Closed-walk bounds for the Γ-matrix Kitaev model on a bond-depleted diamond lattice, K = (2, 2, 3)

Spins 3/2, each with five anticommuting Hermitian matrices Γ that square to 1, sit on an infinite diamond lattice with 1/6 of its bonds removed. Its 3D cell has six sites (A1 to A4, B1, B2), and A4(−1,0,−1) is A4 shifted by (−1,0,−1) cells. Each cell's ten bonds form three symmetry classes:
class 1, K₁ = 2: A1–A4(−1,0,−1), A2–A3(0,1,1) (making dimers)
class 2, K₂ = 2: A1–B1, A2–B1, A3–B2, A4–B2 (making three-site paths)
class 3, K₃ = 3: A1–A3, A1–A3(−1,0,0), A2–A4, A2–A4(−1,0,0) (making chains)
A site uses a different Γ for each of its bonds in H = Σ K ΓᵢΓⱼ. Bound the ground-state energy per site, e, without assuming a flux sector.

Bounds are rounded outwards (lower ones down, upper ones up). Gaps come from the printed bounds.

Kitaev's mapping turns H into free Majorana fermions with conserved bond signs uᵢⱼ = −uⱼᵢ = ±1. For the best signs, e = −⟨|ε|⟩/2, averaged over the eigenvalues ε of Mᵢⱼ = iKuᵢⱼ. Row sums show |ε| ≤ 10. The moments μₙ = ⟨εⁿ⟩ count closed walks, and odd loops cancel against their reverses. Let w₁, w₂, w₃ be the mean product of iu around these loops, from −1 (π flux) to 1:
w₁: A1–A3–A1(1,0,0)–A4(0,0,−1)–A2(0,0,−1)–A4(−1,0,−1), two hexagons a cell
w₂: A1–A3–B2–A4–A2–B1, two hexagons a cell
w₃: A1–A3–B2–A4–A2–A4(−1,0,0)–B2(−1,0,0)–A3(−1,0,0), two octagons a cell
With ΣK² = 26 at A1 and 8 at B1,
  μ₂ = 20
  μ₄ = 804
  μ₆ = 38360 + 1296w₁ + 576w₂
  μ₈ = 1979140 + 193536w₁ + 66048w₂ + 6912w₃
  μ₁₀ = 106951560 + 19452960w₁ + 5726400w₂ + 1036800w₃ + 630960v
where −1 ≤ v ≤ 1 averages the 22 further loops a cell that 10 steps can trace.

Cauchy–Schwarz gives e ≥ −√μ₂/2 ≥ −2.2361. An even polynomial that touches t = |ε| from above at 3 and 7 uses more:
  53361 + 9223t² − 137t⁴ + t⁶ − 42000t = (t − 3)²(t − 7)²(121 + 20t + t²) ≥ 0.
Averaging gives 42000⟨|ε|⟩ ≤ 166033 + 1296w₁ + 576w₂, which is at most 167905, at w₁ = 1 and w₂ = 1. So e ≥ −33581/16800 > −1.9989.

For a trial sector, take u = 1 along each bond as listed, but −1 on A4–B2, A1–A3(−1,0,0) and A2–A4, repeated in every cell. Then w₁ = 1, w₂ = 1 and w₃ = 1, and this sector has μ₄ = 804 and μ₆ = 40232. Hölder's inequality gives e ≤ −√(μ₂³/μ₄)/2 ≤ −1.5772, and polynomials under |ε| of degree 8, 12, 16 and 32 give −1.7591, −1.8192, −1.8537 and −1.9032. An uncertified band sum is −1.9116.

Any even polynomial above |ε| on [0, 10] bounds e from below once every loop is given its worst flux. A linear program picks one of each degree, and Sturm's theorem checks it. The last two columns describe the uncertified optimum, and like the gap they use the loop relations.
degree | loop types | e ≥ | with loop relations | relative gap to −1.9032 | touches at t | w₁, w₂, w₃
2 | 0 | −2.2361 | −2.2361 | 17% | 4.5 | –
4 | 0 | −2.1154 | −2.1154 | 11% | 3.9, 10.0 | –
6 | 2 | −1.9959 | −1.9959 | 4.9% | 2.7, 7.2 | 1, 1
8 | 3 | −1.9774 | −1.9752 | 3.8% | 2.5, 6.8, 10.0 | 1, 1, 1
10 | 9 | −1.9502 | −1.9426 | 2.1% | 2.0, 5.5, 8.0 | 1, 1, 1
12 | 19 | −1.9471 | −1.9358 | 1.7% | 1.8, 5.3, 7.8, 10.0 | 1, 1, 1
14 | 76 | −1.9436 | −1.9249 | 1.1% | 1.6, 4.6, 6.9, 8.3 | 1, 1, 1
16 | 222 | −1.9436 | −1.9225 | 1.0% | 1.5, 4.4, 6.6, 8.2, 10.0 | 1, 1, 1
Two loops of type 2 merge into one of type 3, whose sign is their product. That relation requires 2w₂ − w₃ ≤ 1. Without the relations, the optimum at degree 8 has w₂ = 1 and w₃ = −1, which makes the left side 3.

The best lower bound is the table's entry for degree 16 with loop relations, from a separate polynomial that isn't printed. So −1.9225 ≤ e ≤ −1.9032. At degree 16 with the loop relations, w₂ ≤ −0.18 would force e ≥ −1.9028, so over 41% of those hexagons have zero flux. The 0.0193 between the bounds is too wide for this energy argument to fix the sign of w₁, w₂ or w₃.